A relativistic kinetic energy with a quartic potential in three dimensions

(a) A particle in three dimensions has H = √(p² + M²) + V with M = 1/2 and V = 2r⁴ (ħ = c = 1). Enclose its lowest energy E₀.
(b) As in (a), with V = 4r⁴.
(c) As in (a), with V = 9r⁴.

Bounds are rounded outwards (lower ones down, upper ones up), and Kato's constant is rounded down. Gaps and percentages come from the rounded numbers as printed.

(a) As e^(−t|p|) preserves positivity, Barta's |p| ≥ (|p|φ)/φ holds for φ > 0. On the Poisson kernel b(b² + r²)^(−2), and on its integral over b, |p| acts as −∂/∂b. By Cauchy–Schwarz, √(p² + M²) ≥ k|p| + M√(1 − k²) for 0 ≤ k ≤ 1.

Kato's inequality has the constant 2/π > 5/8 here, so |p| ≥ (5/8)/r. With k = 12/13 and U = V + (12/13)((5/8)/r),
  r(U − 9/8) = 2r⁵ − 9r/8 + 15/26 = r(r − 1/2)²(2r² + 2r + 3/2) + (r − 3/4)² + 3/208 ≥ 0
so E₀ ≥ 9/8 + 5/26 = 137/104 > 1.31.

φ = (1/4 + r²)^(−1) gives |p| ≥ 1/(1/4 + r²). With k = 24/25 and U = V + (24/25)(1/(1/4 + r²)),
  (4r² + 1)(U − 7/4) = 8r⁶ + 2r⁴ − 7r² + 209/100 = 8r²(r² − 1/2)² + 10(r² − 9/20)² + 13/200 ≥ 0
so E₀ ≥ 7/4 + 7/50 = 189/100 = 1.89.

φ = (1 + r²)^(−2) gives |p| ≥ (3 − r²)/(1 + r²). With k = 24/25 and U = V + (24/25)((3 − r²)/(1 + r²)),
  (r² + 1)(U − 52/25) = 2r⁶ + 2r⁴ − 76r²/25 + 4/5 = (r² − 2/5)²(2r² + 9/5) + (9/5)(r² − 8/15)² ≥ 0
so E₀ ≥ 52/25 + 7/50 = 111/50 = 2.22.

Upper bound. The state ψ = e^(−a²r²/2) has ⟨H⟩ ≤ √(3a²/2 + 1/4) + 15/(2a⁴), by concavity of the root. That is least near a = 1.90, and a = 2 gives E₀ ≤ 5/2 + 15/32 = 95/32 < 2.97.

So 2.22 ≤ E₀ ≤ 2.97, a gap of 33% of the height above M + min V (2.28). Numerically (uncertified) E₀ ≈ 2.778. On the same scale the lower bounds 1.31, 1.89 and 2.22 miss it by 64%, 39% and 24%, and the upper by 8.4%.

(b) Kato's inequality has the constant 2/π > 5/8 here, so |p| ≥ (5/8)/r. With k = 12/13 and U = V + (12/13)((5/8)/r),
  r(U − 11/8) = 4r⁵ − 11r/8 + 15/26 = r(r − 1/2)²(4r² + 4r + 3) + 2(r − 17/32)² + 83/6656 ≥ 0
so E₀ ≥ 11/8 + 5/26 = 163/104 > 1.56.

φ = (1/4 + r²)^(−1) gives |p| ≥ 1/(1/4 + r²). With k = 24/25 and U = V + (24/25)(1/(1/4 + r²)),
  (4r² + 1)(U − 2) = 16r⁶ + 4r⁴ − 8r² + 46/25 = (r² − 1/3)²(16r² + 44/3) + 142/675 ≥ 0
so E₀ ≥ 2 + 7/50 = 107/50 = 2.14.

φ = (1 + r²)^(−2) gives |p| ≥ (3 − r²)/(1 + r²). With k = 24/25 and U = V + (24/25)((3 − r²)/(1 + r²)),
  (r² + 1)(U − 7/3) = 4r⁶ + 4r⁴ − 247r²/75 + 41/75 = 4r²(r² − 1/4)² + 6(r² − 3/10)² + 17r²/300 + 1/150 ≥ 0
so E₀ ≥ 7/3 + 7/50 = 371/150 > 2.47.

Upper bound. The state ψ = e^(−a²r²/2) has ⟨H⟩ ≤ √(3a²/2 + 1/4) + 15/a⁴, by concavity of the root. That is least near a = 2.19, and a = 7/3 gives E₀ ≤ √303/6 + 1215/2401 < 3.41.

So 2.47 ≤ E₀ ≤ 3.41, a gap of 35% of the height above M + min V (2.67). Numerically (uncertified) E₀ ≈ 3.172. On the same scale the lower bounds 1.56, 2.14 and 2.47 miss it by 60%, 39% and 26%, and the upper by 8.9%.

(c) Kato's inequality has the constant 2/π > 5/8 here, so |p| ≥ (5/8)/r. With k = 12/13 and U = V + (12/13)((5/8)/r),
  r(U − 3/2) = 9r⁵ − 3r/2 + 15/26 = r(r − 1/2)²(9r² + 9r + 27/4) + (9/2)(r − 17/48)² + 83/6656 ≥ 0
so E₀ ≥ 3/2 + 5/26 = 22/13 > 1.69.

φ = (1/4 + r²)^(−1) gives |p| ≥ 1/(1/4 + r²). With k = 24/25 and U = V + (24/25)(1/(1/4 + r²)),
  (4r² + 1)(U − 61/25) = 36r⁶ + 9r⁴ − 244r²/25 + 7/5 = 36r²(r² − 1/5)² + (112/5)(r² − 1/4)² + r⁴ ≥ 0
so E₀ ≥ 61/25 + 7/50 = 129/50 = 2.58.

φ = (4/9 + r²)^(−2) gives |p| ≥ (2 − 3r²/2)/(4/9 + r²). With k = 24/25 and U = V + (24/25)((2 − 3r²/2)/(4/9 + r²)),
  (9r² + 4)(U − 69/25) = 81r⁶ + 36r⁴ − 189r²/5 + 156/25 = 81r²(r² − 1/3)² + 90(r² − 13/50)² + 39/250 ≥ 0
so E₀ ≥ 69/25 + 7/50 = 29/10 = 2.9.

Upper bound. The state ψ = e^(−a²r²/2) has ⟨H⟩ ≤ √(3a²/2 + 1/4) + 135/(4a⁴), by concavity of the root. That is least near a = 2.57, and a = 5/2 gives E₀ ≤ √154/4 + 108/125 < 3.97.

So 2.90 ≤ E₀ ≤ 3.97, a gap of 33% of the height above M + min V (3.21). Numerically (uncertified) E₀ ≈ 3.712. On the same scale the lower bounds 1.69, 2.58 and 2.90 miss it by 63%, 35% and 25%, and the upper by 8.0%.